One electron on the bare nuclei of C₄H₈O (SMILES CCCC=O)

The 13 nuclei of C₄H₈O are fixed by this idealized Z-matrix, in bohr and degrees:
C1
C2 C1 2.85
C3 C2 2.9 C1 112
C4 C3 2.85 C2 113 C1 180
O5 C4 2.3 C3 125 C2 0
H6 C1 2.05 C2 111 C3 60
H7 C1 2.05 C2 110 C3 180
H8 C1 2.05 C2 111 C3 −60
H9 C2 2.05 C1 109 H6 −60
H10 C2 2.05 C1 109 H6 180
H11 C3 2.05 C2 110 C1 −60
H12 C3 2.05 C2 110 C1 60
H13 C4 2.1 C3 115 C2 180
One nonrelativistic electron in ℝ³ has H = −½Δ − Σ Zᵢ/rᵢ in atomic units. We enclose the deepest levels of this ion, C₄H₈O³⁹⁺.

Bounds are rounded outwards (lower ones down, upper ones up). Percentages come from the printed numbers.

Near a nucleus Z, the other 12 attract by Φ + U₁ + U₂ + …, where the multipole Uₗ has the angular mean square (Mₗrˡ)²/(2l+1), so M₁ is the field. Its 1s level should be near e = −Z²/2 − Φ. Distances are shown rounded, but all sums use them unrounded.
C1: Φ = 6/2.85 + 6/4.77 + 6/7.32 + 8/8.19 + 3×1/2.05 + 2×1/4.02 + 2×1/5.23 + 1/8.95 ≈ 7.616, so e ≈ −25.616. The fields, 0.74 from C2, 0.26 from C3, 0.24 from H6, 0.24 from H7 and 8 more, combine to M₁ = 1.12; M₂ = 0.235 and M₃ = 0.201.
C2: Φ = 6/2.85 + 6/2.9 + 6/4.79 + 8/5.36 + 2×1/4.06 + 1/4.04 + 2×1/2.05 + 2×1/4.08 + 1/6.68 ≈ 9.273, so e ≈ −27.273. The fields, 0.74 from C1, 0.71 from C3, 0.28 from O5, 0.26 from C4 and 8 more, combine to M₁ = 0.756; M₂ = 0.285 and M₃ = 0.216.
C3: Φ = 6/4.77 + 6/2.9 + 6/2.85 + 8/4.58 + 2×1/5.25 + 1/6.54 + 2×1/4.05 + 2×1/2.05 + 1/4.19 ≈ 9.424, so e ≈ −27.424. The fields, 0.74 from C4, 0.71 from C2, 0.38 from O5, 0.26 from C1 and 8 more, combine to M₁ = 0.935; M₂ = 0.274 and M₃ = 0.228.
C4: Φ = 6/7.32 + 6/4.79 + 6/2.85 + 8/2.3 + 2×1/7.90 + 1/8.82 + 2×1/5.22 + 2×1/3.98 + 1/2.1 ≈ 9.383, so e ≈ −27.383. The fields, 1.5 from O5, 0.74 from C3, 0.26 from C2, 0.23 from H13 and 8 more, combine to M₁ = 1.29; M₂ = 0.696 and M₃ = 0.363.
O5: Φ = 6/8.19 + 6/5.36 + 6/4.58 + 6/2.3 + 2×1/9.03 + 1/9.27 + 2×1/5.25 + 2×1/5.84 + 1/3.81 ≈ 7.088, so e ≈ −39.088. The fields, 1.1 from C4, 0.29 from C3, 0.21 from C2, 0.090 from C1 and 8 more, combine to M₁ = 1.74; M₂ = 0.545 and M₃ = 0.217.

Cutting space into disjoint balls and their exterior, with Neumann conditions, lowers every level. For a nucleus alone in a ball of radius d, the slopes of hydrogen's regular s and p solutions at Zd give floors, in units of Z²: O (d = 1) has its first two levels above −0.501×64 and −0.159×64; C (d = 0.9) has its first two levels above −0.504×36 and −0.183×36; H (d = 0.6) has no level under −2.557. In C4's ball the others attract by at most Σ Z/(distance − 0.9) ≈ 6/6.42 + 6/3.89 + 6/1.95 + 8/1.4 + 2×1/7.004 + 1/7.92 + 2×1/4.32 + 2×1/3.08 + 1/1.2, which rounds up to 13.7. The exterior's potential is harmonic, so it is lowest on some ball's surface. For each ball, here are that attraction, the floors under its first two levels, and the floor under the potential on its surface.
ball | others | first | second | surface
C1 | 10.5 | −28.7 | −17.1 | −17.2
C2 | 13.0 | −31.2 | −19.6 | −19.7
C3 | 13.2 | −31.4 | −19.8 | −19.9
C4 | 13.7 | −31.9 | −20.3 | −20.4
O5 | 10.2 | −42.3 | −20.4 | −18.2
H9 (the worst H) | 12.3 | −14.9 | – | −14.0
So at most 5 levels lie under ρ = −20.4, set by C4's surface, and the ground energy is at least −42.3, against −800 for the united atom.

With that count, Temple's lower bound lies about σ²/(−20.4 − e) under the energy of a trial function with variance σ². A plain 1s has σ² ≈ M₁²/Z² + 9M₂²/2Z⁴ + 45M₃²/Z⁶. The factor 1 + Σ Uₗ(1/(lZ²) + r/((l+1)Z)), over l ≤ L, cancels those multipoles and gains about 9M₁²/4Z⁴ + 15M₂²/2Z⁶ + 525M₃²/8Z⁸.
C1: σ² ≈ 1.12²/36 + 0.235²/288 + 0.201²/1037 ≈ 0.035, and with every remainder bounded it is at most 0.036, costing 0.036/5.22 = 0.0069. Polarizing gains 0.0022 + 8.9×10⁻⁶ + 1.6×10⁻⁶, and leaves σ² ≤ 0.00043, 0.00011, 5.8×10⁻⁵ for L = 1, 2, 3.
C2: σ² ≈ 0.756²/36 + 0.285²/288 + 0.216²/1037 ≈ 0.016, and with every remainder bounded it is at most 0.017, costing 0.017/6.87 = 0.0025. Polarizing gains 0.00099 + 1.3×10⁻⁵ + 1.8×10⁻⁶, and leaves σ² ≤ 0.00038, 7.4×10⁻⁵, 1.8×10⁻⁵ for L = 1, 2, 3.
C3: σ² ≈ 0.935²/36 + 0.274²/288 + 0.228²/1037 ≈ 0.025, and with every remainder bounded it is at most 0.025, costing 0.025/7.02 = 0.0036. Polarizing gains 0.0015 + 1.2×10⁻⁵ + 2.0×10⁻⁶, and leaves σ² ≤ 0.00037, 9.4×10⁻⁵, 2.9×10⁻⁵ for L = 1, 2, 3.
C4: σ² ≈ 1.29²/36 + 0.696²/288 + 0.363²/1037 ≈ 0.048, and with every remainder bounded it is at most 0.049, costing 0.049/6.98 = 0.0070. Polarizing gains 0.0029 + 7.8×10⁻⁵ + 5.1×10⁻⁶, and leaves σ² ≤ 0.0022, 0.00031, 0.00012 for L = 1, 2, 3.
O5: σ² ≈ 1.74²/64 + 0.545²/910 + 0.217²/5825 ≈ 0.048, and with every remainder bounded it is at most 0.048, costing 0.048/18.7 = 0.0026. Polarizing gains 0.0017 + 8.5×10⁻⁶ + 1.8×10⁻⁷, and leaves σ² ≤ 0.00047, 3.5×10⁻⁵, 2.3×10⁻⁵ for L = 1, 2, 3.

Lehmann's method treats the 5 functions together: if (H−λ)(H−ρ) is negative on the span of m of them, m levels lie between λ and ρ. Terms between sites are bounded by Cauchy–Schwarz. This and Ritz's upper bounds take 0.6 s of interval arithmetic. The table has each level's enclosure without polarization, its widths before rounding as L grows, and the best enclosure.
level | near | L=0 | widths at L=1, 2, 3 | best | width/Φ
1 | O5 | [−39.0903, −39.0876] | 2×10⁻⁵, 2×10⁻⁶, 1×10⁻⁶ | [−39.089338, −39.089335] | 4×10⁻⁵%
2 | C3 | [−27.4271, −27.4235] | 6×10⁻⁵, 2×10⁻⁵, 1×10⁻⁵ | [−27.425051, −27.425040] | 0.0001%
3 | C4 | [−27.3904, −27.3833] | 0.0003, 5×10⁻⁵, 2×10⁻⁵ | [−27.38636, −27.38632] | 0.0004%
4 | C2 | [−27.2752, −27.2727] | 6×10⁻⁵, 1×10⁻⁵, 4×10⁻⁶ | [−27.273757, −27.273752] | 5×10⁻⁵%
5 | C1 | [−25.6233, −25.6164] | 8×10⁻⁵, 2×10⁻⁵, 1×10⁻⁵ | [−25.61867, −25.61865] | 0.0003%

The C levels spread over at least 1.80, from C3 up to C1. To more digits C4's e is in [−27.3833759, −27.3833758], so level 3 lies between 0.00294 and 0.00299 below it. The balls' −42.3 was 8.2% too low.